Ground state of a quantum graph with one independent loop and five Dirichlet ends

The wires are AB, BC, BD, DE, DG, EF, FH, FI, IJ, IL, IN, JK, KM, KN, AO, AO, EO, JO, NO of length 1. On each, the Hamiltonian is −d²/dx². At an end marked O, ψ = 0. At the vertices A to N, ψ is continuous and its outgoing slopes add up to zero. Bound the lowest level λ₁.

Bounds are rounded outwards (lower ones down, upper ones up), and the tabulated energies are rounded up. Gaps come from the printed bounds.

The total length is 19, and cutting BC, DG, FH, IL or KM would isolate a part from O, so rearrangement onto an interval with one free end gives λ₁ ≥ π²/1444 ≥ 0.00683.

The torsion function w solves −w″ = 1. Its vertex values, named after the vertices, obey Σ(own − neighbour's)/ℓ = Σℓ/2, summed over a vertex's wires, of lengths ℓ:

6A − 2B = 3
−2A + 6B − 2C − 2D = 3
−2B + 2C = 1
−2B + 6D − 2E − 2G = 3
−2D + 6E − 2F = 3
−2E + 6F − 2H − 2I = 3
−2D + 2G = 1
−2F + 2H = 1
−F + 4I − J − L − N = 2
−2I + 6J − 2K = 3
−2J + 6K − 2M − 2N = 3
−2I + 2L = 1
−2K + 2M = 1
−2I − 2K + 6N = 3

So (A, B, C, D, E, F, G, H, I, J, K, L, M, N) = (72, 165, 182, 190, 147, 200, 207, 217, 185, 135, 169, 202, 186, 135)/34.

wire | ℓ | w, with x from the first end | maximum | ∫w | ∫w²
AB | 1 | 36/17 + 55x/17 − x²/2 | 165/34 at B | 3.569 | 13.36
BC | 1 | 165/34 + x − x²/2 | 91/17 at C | 5.186 | 26.92
BD | 1 | 165/34 + 21x/17 − x²/2 | 95/17 at D | 5.304 | 28.18
DE | 1 | 95/17 − 13x/17 − x²/2 | 95/17 at D | 5.039 | 25.53
DG | 1 | 95/17 + x − x²/2 | 207/34 at G | 5.922 | 35.09
EF | 1 | 147/34 + 35x/17 − x²/2 | 100/17 at F | 5.186 | 27.10
FH | 1 | 100/17 + x − x²/2 | 217/34 at H | 6.216 | 38.66
FI | 1 | 100/17 + x/17 − x²/2 | 5.884 at x = 1/17 | 5.745 | 33.02
IJ | 1 | 185/34 − 33x/34 − x²/2 | 185/34 at I | 4.789 | 23.12
IL | 1 | 185/34 + x − x²/2 | 101/17 at L | 5.775 | 33.37
IN | 1 | 185/34 − 33x/34 − x²/2 | 185/34 at I | 4.789 | 23.12
JK | 1 | 135/34 + 3x/2 − x²/2 | 169/34 at K | 4.554 | 20.82
KM | 1 | 169/34 + x − x²/2 | 93/17 at M | 5.304 | 28.15
KN | 1 | 169/34 − x/2 − x²/2 | 169/34 at K | 4.554 | 20.82
AO | 1 | 36/17 − 55x/34 − x²/2 | 36/17 at A | 1.142 | 1.68
AO | 1 | 36/17 − 55x/34 − x²/2 | 36/17 at A | 1.142 | 1.68
EO | 1 | 147/34 − 65x/17 − x²/2 | 147/34 at E | 2.245 | 6.60
JO | 1 | 135/34 − 59x/17 − x²/2 | 135/34 at J | 2.069 | 5.59
NO | 1 | 135/34 − 59x/17 − x²/2 | 135/34 at N | 2.069 | 5.59

For a positive function, the least value of −w″/w is a lower bound (Barta), so λ₁ ≥ 1/max w ≥ 0.1566. As a trial state, w gives λ₁ ≤ ∫w/∫w² ≈ 80.60/398.4, at most 0.2024.

A bound on λ₂ comes from the trace of the Green function. Between vertices it is the inverse R of the conductance matrix, and 408R has the lower triangle

A: 180
B: 132 396
C: 132 396 804
D: 84 252 252 420
E: 36 108 108 180 252
F: 24 72 72 120 168 384
G: 84 252 252 420 180 120 828
H: 24 72 72 120 168 384 120 792
I: 12 36 36 60 84 192 60 192 300
J: 6 18 18 30 42 96 30 96 150 245
K: 6 18 18 30 42 96 30 96 150 177 381
L: 12 36 36 60 84 192 60 192 300 150 150 708
M: 6 18 18 30 42 96 30 96 150 177 381 150 789
N: 6 18 18 30 42 96 30 96 150 109 177 150 177 245

Setting ψ = 0 at all vertices lowers no level, and reduces Σ1/λₙ by T = Σℓ(Rᵤᵤ + Rᵤᵥ + Rᵥᵥ)/3 = (708 + 1596 + 1068 + 852 + 1668 + 804 + 1560 + 876 + 695 + 1308 + 695 + 803 + 1551 + 803 + 180 + 180 + 252 + 245 + 245)/1224 = 5363/408. It leaves the lowest levels π² and π². So 1/λ₁ ≤ T + 1/π², or λ₁ ≥ 0.07549, and 1/λ₂ ≤ T + 2/π² − 1/0.2024, or λ₂ ≥ 0.118. That fails to clear 0.2024.

Grounding one more vertex (ψ = 0 there) gives a lowest level of at most λ₂. The new torsion function peaks at 61/10 for A, 11/2 for B, 5.903 for C, 36/7 for D, 19/4 for E, 17/4 for F, 11/2 for G, 169/33 for H, 5 for I, 5.602 for J, 5.697 for K, 5.585 for L, 5.880 for M and 5.602 for N. With F grounded it has A = 7/4, B = 15/4, C = 17/4, D = 15/4, E = 7/4, G = 17/4, H = 1/2, I = 5/2, J = 5/2, K = 7/2, L = 3, M = 4, N = 5/2 and peaks at C and at G, so Barta gives λ₂ ≥ 0.235.

With more digits, the energy of w is 80.598/398.41 ≈ 0.2023, and its variance is 19/398.41 − 0.2023² ≈ 0.006764. Temple's bound is 0.2023 − 0.006764/(0.235 − 0.2023), which leaves nothing. Each further step solves −v″ = w and replaces w by v. The table gives its energy and variance, and Temple's bound both with λ₂ ≥ 0.235 and with λ₂ ≥ 0.315, which an exact count of levels proves.

step | upper | variance | lower, with 0.235 | with 0.315 | smaller gap/upper | time so far
1 | 0.20231 | 0.006764 | no bound | 0.1422 | 30% | 1 ms
2 | 0.200134 | 5.25×10⁻⁵ | 0.19862 | 0.19967 | 0.23% | 7 ms
3 | 0.2000577 | 3.43×10⁻⁶ | 0.199959 | 0.200027 | 0.015% | 9 ms
4 | 0.20005005 | 4.01×10⁻⁷ | 0.2000385 | 0.2000465 | 0.0018% | 10 ms